N-representability conditions along a potential curve: starting from 8 electrons in 6 orbitals of methoxyamine with its C–O bond stretched to 1.65 Å

We compare three geometries.
A. Methoxyamine (CH₅NO, SMILES CON), with its C–O bond stretched from 1.41 to 1.65 Å. Bond lengths in Å: C–H4 1.09.
B. Methoxyamine, with its C–O bond stretched from 1.41 to 2.45 Å. Bond lengths in Å: C–H4 1.09.
C. Methoxyamine, with its C–O bond stretched from 1.41 to 3.70 Å. Bond lengths in Å: C–H4 1.09.

We keep 8 electrons in 6 localized RHF/def2-SVP orbitals, and freeze the other 18. Filled in the mean field: 1 = sp(O), 2 = σ(C–H4), 3 = σ(C–O), 4 = p(O). Empty: 5 = σ*(C–O), 6 = σ*(C–H4). At B, 1 = s(O). At C, 1 = s(O).

H = Σ h_pq E_pq + ½ Σ (pq|rs)(E_pq E_rs − δ_qr E_ps), where E_pq = a_p†a_q + b_p†b_q, and a and b annihilate up and down electrons. Our bounds are for this finite model, defined by these rounded integrals, with h_pq = h_qp, (pq|rs) = (qp|rs) = (rs|pq) and all others zero. Repulsion integrals under 15 were replaced by their mean field. All energies are in millihartree. H leaves out the nuclear repulsion and the frozen electrons' energy, which change with the geometry, so only the gaps can be compared between geometries. Each integral is given at A/B/C.
h11 = −4688/−4592/−4443, h22 = −3141/−2777/−2441, h33 = −4476/−3616/−3279, h44 = −4309/−4048/−3878, h55 = −3455/−2984/−2558, h66 = −2240/−1865/−1547, h12 = −29/−10/−2, h13 = −333/−127/−2, h15 = 78/69/0, h23 = −96/−37/0, h25 = −159/−66/0, h26 = −255/−150/−62, h35 = 624/695/775, h36 = −44/20/63, h56 = −122/−163/−141
(11|11) = 893/853/835, (11|22) = 254/197/139, (11|33) = 564/560/553, (11|44) = 728/743/744, (11|55) = 482/405/339, (11|66) = 249/193/138, (22|22) = 708/710/706, (22|33) = 358/282/227, (22|44) = 259/192/134, (22|55) = 431/404/368, (22|66) = 637/637/635, (33|33) = 737/536/473, (33|44) = 614/547/525, (33|55) = 615/447/362, (33|66) = 360/276/223, (44|44) = 776/783/784, (44|55) = 501/395/325, (44|66) = 257/189/134, (55|55) = 610/497/415, (55|66) = 433/395/358, (66|66) = 628/628/626
(13|13) = 36/78/92, (14|14) = 112/134/138, (15|15) = 39/44/41, (25|25) = 25/28/27, (26|26) = 152/152/151, (34|34) = 49/29/26, (35|35) = 176/173/185, (45|45) = 21/0/0, (56|56) = 24/22/21
(11|13) = 0/−22/0, (11|15) = 34/18/0, (11|25) = 24/15/0, (11|26) = 24/15/0, (11|35) = −184/−225/−253, (11|36) = 0/−17/−27, (11|56) = 22/21/22, (22|15) = −28/−18/0, (22|35) = 90/116/138, (22|36) = 22/24/28, (33|13) = 52/39/0, (33|15) = −47/−26/0, (33|23) = 18/15/0, (33|25) = 32/18/0, (33|26) = 71/43/31, (33|35) = −110/−115/−134, (33|36) = 0/0/−16, (33|56) = 21/16/0, (44|13) = 30/0/0, (44|25) = 24/0/0, (44|26) = 32/17/0, (44|35) = −185/−212/−236, (44|36) = 0/−17/−25, (44|56) = 20/19/21, (55|13) = 27/22/0, (55|15) = −39/−23/0, (55|23) = 15/0/0, (55|25) = 21/0/0, (55|26) = 101/90/80, (55|35) = 0/23/33, (66|15) = −29/−18/0, (66|35) = 92/112/131, (66|36) = 17/22/26
(13|15) = −34/−58/−62, (13|35) = −20/0/0, (14|34) = 40/16/0, (14|45) = −18/0/0, (23|25) = 15/16/16, (25|56) = 21/21/19, (26|35) = 36/38/40, (34|45) = −27/−19/−17, (35|36) = 0/0/17

We want one set of conditions that bounds the energy E of the lowest singlet well at all three geometries. Which are needed where? The variational 2-RDM (two-electron reduced density matrix) lower bound, or bootstrap, is a semidefinite program. Its unknowns are the one- and two-body moments (expectation values), and it minimizes ⟨H⟩ under conditions that the true state meets. The moments that it finds, the minimizer, need not be those of any state. They can be taken real, and averaged over spin rotations and the changes of orbitals' signs that leave H unchanged. We start with the sum rules ⟨N⟩ = 8, ⟨E_pq N⟩ = 8⟨E_pq⟩ and ⟨S²⟩ = 0, and with ⟨O†O⟩ ≥ 0 for every O that removes two electrons (the P condition), adds two (Q) or moves one (G). At each step we try further conditions, going on to larger ones, up to a limit, if none gains much. We shortlist them by their results, and from that list keep the cheapest that lowers the largest gap at least nine tenths as much as the best.

For orbital 1, say, α1 = a1†a1, β1 = b1†b1, α1′ = 1 − α1, n1 = E11, m1 = 2 − n1, S1 is its spin, and z1 and s1 project on zero and single occupation. Numbers are computed in floating point unless they are called proved. Proved bounds are rounded outwards. Unproved energies and gains can be off by 1 in their last digit, as we round them so that they add up. Working uses the printed numbers, an expectation value given without working uses the unrounded moments, and a 0 may be a small number rounded.

The upper bounds come from trial states. Their main configurations are given as the number of electrons in each orbital, with their weights rounded down.
At A, the lowest singlet eigenvector is at −19440.168, with 222200 97.1%, 220220 1.6%, 202202 0.74%, 121220 0.13%, 211211 0.10%, 221210 0.06%.
At B, the lowest singlet eigenvector is at −17662.091, with 222200 84.3%, 220220 10.9%, 221210 2.7%, 202202 0.64%, 121220 0.36%, 122210 0.21%.
At C, the lowest singlet eigenvector is at −16625.922, with 222200 70.5%, 220220 20.4%, 221210 7.4%, 202202 0.52%, 220211 0.36%, 200222 0.15%.

Step 1. P, Q and G leave gaps of 0.589, 1.095 and 1.507.

We look at A. We show a few of the moments, rounded, in units of 10⁻⁵. We mostly pick ones that differ a lot from the trial state's, or that a test below depends on.
moment | meaning | trial state | minimizer
z2 | σ(C–H4) empty | 774 | 823
m2m3 | holes in σ(C–H4) times holes in σ(C–O) | 177 | 791
m2n5 | holes in σ(C–H4) times electrons in σ*(C–O) | 259 | 904
n5n6 | electrons in σ*(C–O) times electrons in σ*(C–H4) | 176 | 822
S2·S6 | spin correlation of σ(C–H4) and σ*(C–H4) | −79 | −71
E52² | a pair from σ(C–H4) to σ*(C–O) | −2533 | −4979
E52E63 | electrons from σ(C–H4) to σ*(C–O) and from σ(C–O) to σ*(C–H4) | 3111 | 2027
Against the trial state, the minimizer changes the terms of H that move no electrons by +0.95. Among the others, it saves most on moving a pair from σ(C–H4) to σ*(C–O) (−0.61), then two electrons from σ(C–H4) and σ(C–O) to σ*(C–O) and σ*(C–H4) (−0.49).
With K = n5 + n6 electrons excited, ⟨K(K − 1)⟩/⟨K⟩ would be 1 for double excitations alone. It is 1.01 in the trial state and 1.23 in the minimizer, whose excitations come in larger bunches.

To find the numbered tests, we scan thousands of simple inequalities at the minimizer, and pick a few that it breaks, favouring short ones with a large estimated gain.

(1) X = β2′ + α6 − α2′ takes integer values, so X(X − 1) ≥ 0.
⟨½X(X − 1)⟩ = ⟨α2′ − α2′β2′ − α2′α6 + β2′α6⟩ = 859 − 823 − 844 + 796 = −12, which is impossible. The trial state gives 5.9.

We look at B. The unit is now 10⁻⁴.
moment | meaning | trial state | minimizer
z2 | σ(C–H4) empty | 78 | 86
m2m3 | holes in σ(C–H4) times holes in σ(C–O) | 68 | 135
n5n6 | electrons in σ*(C–O) times electrons in σ*(C–H4) | 76 | 151
E32n6 | an electron from σ(C–H4) to σ(C–O), times electrons in σ*(C–H4) | −3 | −29
E52E63 | electrons from σ(C–H4) to σ*(C–O) and from σ(C–O) to σ*(C–H4) | 292 | −85
Against the trial state, the minimizer changes the terms of H that move no electrons by +1.43. Among the others, it saves most on moving two electrons from σ(C–H4) and σ(C–O) to σ*(C–O) and σ*(C–H4) (−1.26), then a pair from σ(C–H4) to σ*(C–O) (−0.72), then an electron from σ(C–H4) to σ*(C–H4) (−0.65).

Erdahl's T2 condition is ⟨O†O + OO†⟩ ≥ 0 for any sum O of products of a creator followed by two annihilators. The three-body terms cancel.
(2) This tests the amplitude for moving an electron from σ(C–H4) to σ(C–O) with the T2 operators u = b2†a2a6, v = b2†a2a3 and w = b3†a2a6, writing (u,v) for ⟨u†v + vu†⟩.
(u,u) = ⟨α2β2′α6 + α2′β2α6′⟩ = ⟨α2′ − α2′β2′ − α2′α6 + β2′α6⟩ = 98 − 86 − 93 + 83 = 2
(v,v) = ⟨α2β2′α3 + α2′β2α3′⟩ = ⟨β2′ − α2′β2′ + α2′α3′ − β2′α3′⟩ = 98 − 86 + 31 − 37 = 6
(w,w) = ⟨α2β3′α6 + α2′β3α6′⟩ = ⟨α2′ − α2′β3′ − α2′α6 + β3′α6⟩ = 98 − 37 − 93 + 40 = 8
(u,v) = ⟨−a6†a3α2′ + a6†a3β2′⟩ = −(−2) + 4 = 6
(u,w) = ⟨b3†b2α2′ − b3†b2α6⟩ = 4 − (−6) = 10
(v,w) = ⟨−a6†b2†b3a3⟩ = −7
For O = 2u − v − w, (O,O) = 4(2) + 6 + 8 − 4(6) − 4(10) + 2(−7) = −56, which is impossible. The trial state gives 15.8.

We look at C.
moment | meaning | trial state | minimizer
z2 | σ(C–H4) empty | 76 | 87
m2m3 | holes in σ(C–H4) times holes in σ(C–O) | 103 | 172
n5n6 | electrons in σ*(C–O) times electrons in σ*(C–H4) | 139 | 215
E52E63 | electrons from σ(C–H4) to σ*(C–O) and from σ(C–O) to σ*(C–H4) | 62 | −447
E52E65 | electrons from σ(C–H4) to σ*(C–O) and from σ*(C–O) to σ*(C–H4) | 177 | 62
Against the trial state, the minimizer changes the terms of H that move no electrons by +1.60. Among the others, it saves most on moving two electrons from σ(C–H4) and σ(C–O) to σ*(C–O) and σ*(C–H4) (−1.03), then an electron from σ(C–H4) to σ*(C–H4) (−0.90), then a pair from σ(C–H4) to σ*(C–O) (−0.74).

(3) This tests the amplitude for moving an electron from σ(C–H4) to σ*(C–H4) with the T2 operators u = b2†a2a6 and v = b5†a2a5.
(u,u) = ⟨α2β2′α6 + α2′β2α6′⟩ = ⟨α2′ − α2′β2′ − α2′α6 + β2′α6⟩ = 99 − 87 − 98 + 87 = 1
(v,v) = ⟨α2α5β5′ + α2′α5′β5⟩ = ⟨α5 − α2′α5 + α2′β5 − α5β5⟩ = 2482 − 42 + 48 − 2079 = 409
(u,v) = ⟨−a6†b5†b2a5⟩ = 60
For O = 9u − v, (O,O) = 81(1) + 409 − 18(60) = −590, which is impossible. The trial state gives 255.

(4) W = S2·S6 − S2·S5 vanishes unless σ(C–H4) has an unpaired electron. If only orbital 6 has one too, W ≥ −¾, and if only 5 has, W ≥ −¼. If both have, W is 0 in the quartet and ±½√3 in the doublets. So, rounding down, W ≥ −⅞ s2.
⟨⅞ s2 + S2·S6 − S2·S5⟩ = ⅞(25) + (−17) − 9 ≈ −4.1, which is impossible. The trial state gives 2.5.

T1 is like T2, but for products of three annihilators. T2′ extends T2 by letting each of its two squares add its own single annihilators, on any of the same orbitals, to O. Braces limit O to some orbitals. Three sets in braces give the orbitals for each of O's three factors. Doublet or quartet limits O to that spin. We can ask that a few orbitals have a positive reduced density matrix, with only the electron numbers and spins that the other orbitals can complete. Its higher moments are new unknowns, shared with any other condition on those orbitals.
A condition's cost is its number of Lagrange multipliers: one for an equation or inequality, and r(r + 1)/2 for each spin block with r rows, which makes 2034 for P, Q and G. Its gain is the rise in the bound when we add it and solve again.
To search for good orbitals for a type of condition, we estimate the gains of many choices at one geometry, solve with up to three of the most promising, and list the best at that geometry. Other candidates may just take the orbitals of a numbered test. In all we solve with 18 conditions, and list 11.
condition | cost | gain at A | gain at B | gain at C | largest gap
(3) with any coefficients | 3 | 0.058 | 0.007 | 0.205 | 1.302
(2) with any coefficients | 6 | 0.042 | 0.097 | 0.065 | 1.442
density matrix of {2,6} | 15 | 0.033 | 0.000 | 0.023 | 1.484
quartet T2 on {2,5,6} | 45 | 0.167 | 0.233 | 0.595 | 0.912
T2′ on {2}†{2}{3,5} | 58 | 0.005 | 0.031 | 0.125 | 1.382
density matrix of {2,3,6} | 91 | 0.406 | 0.505 | 0.844 | 0.663
density matrix of {2,5,6} | 91 | 0.405 | 0.577 | 1.069 | 0.518
(4) for every choice of orbitals | 120 | 0.014 | 0.000 | 0.019 | 1.488
density matrices of {2,3,6} and {2,5,6} | 182 | 0.443 | 0.666 | 1.120 | 0.429
T1 on {2,3,5,6} | 220 | 0.408 | 0.779 | 1.352 | 0.316
T2′ on {2,5}†{2,6}{5,6} | 231 | 0.244 | 0.200 | 0.413 | 1.094
We keep the density matrices of {2,3,6} and {2,5,6}, and the gaps become 0.146, 0.429 and 0.387.

Step 2. The largest gap is at B.
moment | meaning | trial state | minimizer
m2 | holes in σ(C–H4) | 184 | 190
n6 | electrons in σ*(C–H4) | 193 | 199
S2·S6 | spin correlation of σ(C–H4) and σ*(C–H4) | −14 | −18
E62 | an electron from σ(C–H4) to σ*(C–H4) | −333 | −334
E62E53 | electrons from σ(C–H4) to σ*(C–H4) and from σ(C–O) to σ*(C–O) | −607 | −717

We solve with 19 conditions, and list 9.
condition | cost | gain at A | gain at B | gain at C | largest gap
quartet T2 on {3,5,6} | 45 | 0.000 | 0.004 | 0.055 | 0.425
doublet T2 on {2}†{2,3}{2,5,6} | 66 | 0.002 | 0.012 | 0.061 | 0.417
doublet T1 on {2,3,5,6} | 210 | 0.018 | 0.179 | 0.290 | 0.250
T1 on {2,3,5,6} | 220 | 0.018 | 0.179 | 0.290 | 0.250
T2′ on {2,5}†{2,3}{3,5} | 231 | 0.000 | 0.007 | 0.050 | 0.422
doublet T2 on {2,6}†{5,6}{2,3,5} | 253 | 0.005 | 0.001 | 0.001 | 0.428
density matrices of {1,3,5}, {2,3,5} and {3,5,6} | 273 | 0.004 | 0.066 | 0.183 | 0.363
T2 on {5,6}†{2,6}{1,3,5,6} | 570 | 0.028 | 0.061 | 0.021 | 0.368
T2′ on {2,3,5}†{3,5}{3,5,6} | 573 | 0.001 | 0.053 | 0.071 | 0.376
We keep doublet T1 on {2,3,5,6}, and the gaps become 0.128, 0.250 and 0.097.

Step 3. The largest gap is at B. The unit is now 10⁻⁵.
moment | meaning | trial state | minimizer
m1m2 | holes in s(O) times holes in σ(C–H4) | 15 | 123
m2m4 | holes in σ(C–H4) times holes in p(O) | 0 | 99
m4n6 | holes in p(O) times electrons in σ*(C–H4) | 0 | 101
E62 | an electron from σ(C–H4) to σ*(C–H4) | −3332 | −3327
E62E53 | electrons from σ(C–H4) to σ*(C–H4) and from σ(C–O) to σ*(C–O) | −6069 | −6497

(5) This tests the amplitude for moving a pair from σ(C–H4) to σ*(C–H4) with the T2 operators u = b2†a4a6, v = b4†a2a6 and w = b6†a2a4.
(u,u) = ⟨β2′α4α6 + β2α4′α6′⟩ = ⟨α4′ − β2′α4′ + β2′α6 − α4′α6⟩ = 25 − 25 + 763 − 25 = 738
(v,v) = ⟨α2β4′α6 + α2′β4α6′⟩ = ⟨α2′ − α2′β4′ − α2′α6 + β4′α6⟩ = 933 − 25 − 867 + 25 = 66
(w,w) = ⟨α2α4β6′ + α2′α4′β6⟩ = ⟨1 − α2′ − α4′ − β6 + α2′α4′ + α2′β6 + α4′β6⟩ = 100000 − 933 − 25 − 980 + 25 + 763 + 25 = 98875
(u,v) = ⟨−a4†b4†b2a2⟩ = 11
(u,w) = ⟨a6†b6†b2a2⟩ = −8654
(v,w) = ⟨−a6†b6†b4a4⟩ = 53
For O = 11u − 2v + w, (O,O) = 121(738) + 4(66) + 98875 − 44(11) + 22(−8654) − 4(53) = −2647, which is impossible. The trial state gives 1006.

We solve with 15 conditions, and list 8.
condition | cost | gain at A | gain at B | gain at C | largest gap
(5) with any coefficients | 6 | 0.000 | 0.014 | 0.000 | 0.236
quartet T2 on {2,4,6} | 45 | 0.000 | 0.014 | 0.000 | 0.236
density matrix of {2,4,6} | 91 | 0.001 | 0.021 | 0.002 | 0.229
T1 on {2,4,5,6} | 220 | 0.000 | 0.014 | 0.000 | 0.236
density matrices of {2,3,4}, {2,4,6} and {3,4,6} | 273 | 0.001 | 0.025 | 0.003 | 0.225
doublet T1 on {2,6}{1,2,3,5}{1,3,5,6} | 528 | 0.010 | 0.089 | 0.002 | 0.161
doublet T2 on {2,3,5,6}†{3,5}{3,5,6} | 528 | 0.000 | 0.003 | 0.021 | 0.247
T2′ on {1,2,3}†{3,5}{5,6} | 541 | 0.011 | 0.063 | 0.025 | 0.187
We keep doublet T1 on {2,6}{1,2,3,5}{1,3,5,6}, and the gaps become 0.118, 0.161 and 0.095.

The non-parallelity error, the largest gap less the smallest, has gone from 0.918 to 0.066. For comparison, P, Q and G would leave 0.115, 0.149 and 0.130 with all of T1 at a cost of 2695, or 0.001, 0.001 and 0.003 with all of T2′ at a cost of 30201.

For the conditions that we kept, the Lagrange multipliers write H as a constant plus terms with nonnegative expectation values (a sum-of-squares certificate, too long to print). Rounding them and the trial states, checking in exact arithmetic and rounding the result outwards proves −19440.286 ≤ E(A) ≤ −19440.167, −17662.253 ≤ E(B) ≤ −17662.090 and −16626.018 ≤ E(C) ≤ −16625.921.
Evaluating the certificate in the trial state shows where the remaining gap at B is, rounded so as to add up: 0.002 in P, 0.021 in Q, 0.073 in G, 0.015 in the density matrices of {2,3,6} and {2,5,6} and 0.050 in doublet T1 on {2,6}{1,2,3,5}{1,3,5,6}. The other condition has under 0.001.